An electron in an orthorhombic nanocrystal with 16 facets

In nm, the crystal is cut out by x ≤ 4, y ≤ 6, x + y ≤ 8, x + z ≤ 10 and y + z ≤ 7, with their images under all sign changes. Bound the lowest eigenvalue λ of the continuum −∇² with hard walls, and the confinement energy 38.1λ/m meV for an effective mass of m = 0.067 electron masses.

Bounds are rounded outwards (lower ones down, upper ones up). Gaps, percentages and energies in meV come from the printed bounds.

facet | copies | corners | area | distance from (0, 0, 0) | copies×area/distance
x = 4 | 2 | (4, −4, −3), (4, −1, −6), (4, 1, −6), (4, 4, −3), (4, 4, 3), (4, 1, 6), (4, −1, 6), (4, −4, 3) | 78 | 4 | 39
y = 6 | 2 | (−2, 6, −1), (−2, 6, 1), (2, 6, 1), (2, 6, −1) | 8 | 6 | 8/3
x + y = 8 | 4 | (4, 4, −3), (2, 6, −1), (2, 6, 1), (4, 4, 3) | 8√2 | 4√2 | 8
x + z = 10 | 4 | (4, −1, 6), (4, 1, 6), (3, 0, 7) | √2 | 5√2 | 4/5
y + z = 7 | 4 | (−2, 6, 1), (−4, 4, 3), (−4, 1, 6), (−3, 0, 7), (3, 0, 7), (4, 1, 6), (4, 4, 3), (2, 6, 1) | 43√2 | 7√2/2 | 344/7

The volume is 208 + 32 + 256/3 + 40/3 + 1204/3 = 740, and a ball of that volume has a lower level (Faber–Krahn), so λ ≥ 0.3134. A trial state that is constant on scaled copies of the surface gives λ ≤ π²Σ(area/distance)/(3×volume) ≈ π²×99.610/(3×740.00), at most 0.4429.

The section at height z or −z has the area S = 88 for 0 ≤ z ≤ 1, 94 − 4z − 2z² for 1 ≤ z ≤ 3, 112 − 16z for 3 ≤ z ≤ 6 and 280 − 68z + 4z² for 6 ≤ z ≤ 7. By Faber–Krahn in the plane it costs at least V = (2.4048255…)²π/S, so the lowest level of −f″ + Vf is a lower bound. With each slab's least V, integrate −f″ + Vf = 0.299f downwards from f(7) = 0:

down to z | largest S | V ≥ | −f′/f
6.8 | 2.560 | 7.09 | 5.44
6.4 | 8.640 | 2.10 | 2.04
6 | 16.00 | 1.13 | 1.32
5.6 | 22.40 | 0.811 | 1.01
5.2 | 28.80 | 0.630 | 0.814
4.8 | 35.20 | 0.516 | 0.681
4.4 | 41.60 | 0.436 | 0.579
4 | 48.00 | 0.378 | 0.496
3.6 | 54.40 | 0.333 | 0.425
3.2 | 60.80 | 0.298 | 0.363
2.8 | 67.12 | 0.270 | 0.307
2.4 | 72.88 | 0.249 | 0.255
2 | 78.00 | 0.232 | 0.207
1.6 | 82.48 | 0.220 | 0.162
1.2 | 86.32 | 0.210 | 0.118
0.8 | 88.00 | 0.206 | 0.077
0.4 | 88.00 | 0.206 | 0.039
0 | 88.00 | 0.206 | 0.0014

With no node and f still growing at the middle, λ ≥ 0.299. Among states even under x → −x, y → −y and z → −z, Liu's Crouzeix–Raviart bound (10604 faces) puts the first two levels above 0.339 and 0.854. Given the second, Lehmann–Goerisch turns each Ritz upper bound into a lower one, here with polynomials on 86 tetrahedra:

degree | functions | lower | upper | gap/upper | time
2 | 119 | 0.3560 | 0.3615 | 1.5% | 30 ms
3 | 395 | 0.35814 | 0.35831 | 0.047% | 60 ms
4 | 930 | 0.358204 | 0.358232 | 0.0078% | 0.1 s
6 | 3121 | 0.3582164 | 0.3582200 | 0.0010% | 0.6 s

With 0.3582164 ≤ λ ≤ 0.3582200, the energy is 203.702 to 203.705 meV, of which Faber–Krahn proves 87% and the slices 83%. The lowest level that is odd under x → −x lies in [0.82449, 0.82464], by the same method, so it is 265.14 to 265.24 meV higher. The lowest level that is odd under y → −y lies in [0.67328, 0.67348], by the same method, so it is 179.16 to 179.28 meV higher. The lowest level that is odd under z → −z lies in [0.657920, 0.657956], by the same method, so it is 170.42 to 170.45 meV higher.